Three-spin clusters in a Heisenberg magnet on a graph of eight sites and ten bonds

Site i has spin sᵢ and spin vector Sᵢ (ħ = 1). Enclose the lowest eigenvalue E₀ of
  (a) H = 3S₁·S₂ + 4S₂·S₃ + 2S₂·S₄ + 2S₂·S₅ + 3S₃·S₄ + 2S₄·S₆ + 2S₅·S₆ + 3S₅·S₇ + 4S₆·S₇ + 3S₆·S₈, with all spins 1/2
  (b) H = 2S₁·S₂ + 2S₂·S₃ + 2S₂·S₄ + S₂·S₅ + 3S₃·S₄ + S₄·S₆ + S₅·S₆ + 2S₅·S₇ + 3S₆·S₇ + 3S₆·S₈, with all spins 1/2
  (c) H = S₁·S₂ + S₂·S₃ + S₂·S₄ + S₂·S₅ + S₃·S₄ + S₄·S₆ + S₅·S₆ + S₅·S₇ + S₆·S₇ + S₆·S₈, with all spins 1/2

Bounds are rounded outwards (lower ones down, upper ones up). Percentages come from the rounded numbers as printed.

(a) Giving each term its own lowest eigenvalue, E₀ ≥ −21. On the doublets of three spins ½, the swaps 2Sᵢ·Sⱼ + ½ act as reflections in mirrors 60° apart. So a cluster with couplings u, v, w has the levels −(u + v + w)/4 ± R/2, with R² = u² + v² + w² − uv − uw − vw, and a quartet at (u + v + w)/4. Split H into these parts:
  2S₁·S₂ + 2S₂·S₃ has R² = 4 + 4 − 4 = 4, minimum −2
  S₁·S₂ + S₂·S₅ has R² = 1 + 1 − 1 = 1, minimum −1
  2S₂·S₃ + 2S₂·S₄ + 2S₃·S₄ has R² = 4 + 4 + 4 − 4 − 4 − 4 = 0, minimum −3/2
  S₂·S₅ + S₅·S₇ has R² = 1, minimum −1
  S₃·S₄ + S₄·S₆ has R² = 1, minimum −1
  S₄·S₆ + S₆·S₈ has R² = 1, minimum −1
  2S₅·S₆ + 2S₅·S₇ + 2S₆·S₇ has R² = 0, minimum −3/2
  2S₆·S₇ + 2S₆·S₈ has R² = 4, minimum −2
The shared terms add up: 2 + 1 = 3 for S₁·S₂, S₃·S₄; 2 + 2 = 4 for S₂·S₃, S₆·S₇; 1 + 1 = 2 for S₂·S₅, S₄·S₆; 1 + 2 = 3 for S₅·S₇, S₆·S₈. So E₀ ≥ −11.

For an upper bound, take 2a + b − c, where a = (1,2)(3,4)(5,7)(6,8), b = (1,2)(3,4)(5,8)(6,7), c = (1,4)(2,3)(5,7)(6,8) are products of singlets (↑↓ − ↓↑)/√2. Between two of them, Sᵢ·Sⱼ is −3/4 or 3/4 times the overlap if their bonds link i to j in an odd or even number of steps, and otherwise 0. So
  ⟨a|H|a⟩ = (3/4)(−3 − 3 − 3 − 3) = −9
  ⟨a|b⟩ = 1/2, ⟨a|H|b⟩ = (3/8)(−3 − 3 + 2 − 3 − 4 − 3) = −21/4
  ⟨a|c⟩ = −1/2, ⟨a|H|c⟩ = (−3/8)(−3 − 4 + 2 − 3 − 3 − 3) = 21/4
  ⟨b|H|b⟩ = (3/4)(−3 − 3 − 4) = −15/2
  ⟨b|c⟩ = −1/4, ⟨b|H|c⟩ = (−3/16)(−3 − 4 + 2 − 3 + 2 − 3 − 4 − 3) = 3
  ⟨c|H|c⟩ = (3/4)(−4 − 3 − 3) = −15/2
and ⟨H⟩ = [4·(−9) + 4·(−21/4) − 4·(21/4) − 15/2 − 2·3 − 15/2]/[4 + 4·(1/2) − 4·(−1/2) + 1 − 2·(−1/4) + 1] = −66/7 ≤ −9.4285.

Hence −11 ≤ E₀ ≤ −9.4285, a gap of 17% of the trial energy's depth below the spectrum's mean (at 0). Numerically (uncertified) E₀ ≈ −9.8515, so the lower bound has 73% of the slack.

(b) Term by term, E₀ ≥ −15. Split H into these parts:
  2S₁·S₂ + S₂·S₅ has R² = 4 + 1 − 2 = 3, minimum −3/4 − √3/2
  2S₂·S₃ + 2S₂·S₄ + 2S₃·S₄ has R² = 0, minimum −3/2
  S₃·S₄ + (1/2)S₄·S₆ has R² = 1 + 1/4 − 1/2 = 3/4, minimum −3/8 − √3/4
  (1/2)S₄·S₆ + S₆·S₈ has R² = 1/4 + 1 − 1/2 = 3/4, minimum −3/8 − √3/4
  S₅·S₆ + 2S₅·S₇ + (5/3)S₆·S₇ has R² = 1 + 4 + 25/9 − 2 − 5/3 − 10/3 = 7/9, minimum −7/6 − √7/6
  (4/3)S₆·S₇ + 2S₆·S₈ has R² = 16/9 + 4 − 8/3 = 28/9, minimum −5/6 − √7/3
Here 2 + 1 = 3 for S₃·S₄; 1/2 + 1/2 = 1 for S₄·S₆; 1 + 2 = 3 for S₆·S₈; 5/3 + 4/3 = 3 for S₆·S₇. So E₀ ≥ −5 − √3 − √7/2 ≥ −8.0550.

For an upper bound, take 3a + b, where a = (1,2)(3,4)(5,7)(6,8), b = (1,2)(3,4)(5,8)(6,7). So
  ⟨a|H|a⟩ = (3/4)(−2 − 3 − 2 − 3) = −15/2
  ⟨a|b⟩ = 1/2, ⟨a|H|b⟩ = (3/8)(−2 − 3 + 1 − 2 − 3 − 3) = −9/2
  ⟨b|H|b⟩ = (3/4)(−2 − 3 − 3) = −6
and ⟨H⟩ = [9·(−15/2) + 6·(−9/2) − 6]/[9 + 6·(1/2) + 1] = −201/26 ≤ −7.7307.

Hence −8.0550 ≤ E₀ ≤ −7.7307, a gap of 4.2% of the trial energy's depth below the spectrum's mean (at 0). Numerically E₀ ≈ −7.8297, so the lower bound has 69% of the slack.

(c) Term by term, E₀ ≥ −15/2. Split H into these parts:
  S₁·S₂ + S₂·S₅ has R² = 1, minimum −1
  S₂·S₃ + S₂·S₄ + S₃·S₄ has R² = 1 + 1 + 1 − 1 − 1 − 1 = 0, minimum −3/4
  S₄·S₆ + S₆·S₈ has R² = 1, minimum −1
  S₅·S₆ + S₅·S₇ + S₆·S₇ has R² = 0, minimum −3/4
So E₀ ≥ −7/2 = −3.5.

For an upper bound, take 2a − b − c, where a = (1,2)(3,4)(5,7)(6,8), b = (1,2)(3,8)(4,6)(5,7), c = (1,7)(2,5)(3,4)(6,8). So
  ⟨a|H|a⟩ = (3/4)(−1 − 1 − 1 − 1) = −3
  ⟨a|b⟩ = −1/2, ⟨a|H|b⟩ = (−3/8)(−1 − 1 − 1 − 1 − 1) = 15/8
  ⟨a|c⟩ = −1/2, ⟨a|H|c⟩ = (−3/8)(−1 − 1 − 1 − 1 − 1) = 15/8
  ⟨b|H|b⟩ = (3/4)(−1 − 1 − 1) = −9/4
  ⟨b|c⟩ = 1/4, ⟨b|H|c⟩ = (3/16)(−1 − 1 − 1 − 1 − 1 − 1) = −9/8
  ⟨c|H|c⟩ = (3/4)(−1 − 1 − 1) = −9/4
and ⟨H⟩ = [4·(−3) − 4·(15/8) − 4·(15/8) − 9/4 + 2·(−9/8) − 9/4]/[4 − 4·(−1/2) − 4·(−1/2) + 1 + 2·(1/4) + 1] = −45/14 ≤ −3.2142.

Hence −3.5 ≤ E₀ ≤ −3.2142, a gap of 8.9% of the trial energy's depth below the spectrum's mean (at 0). Numerically E₀ ≈ −3.2669, so the lower bound has 82% of the slack.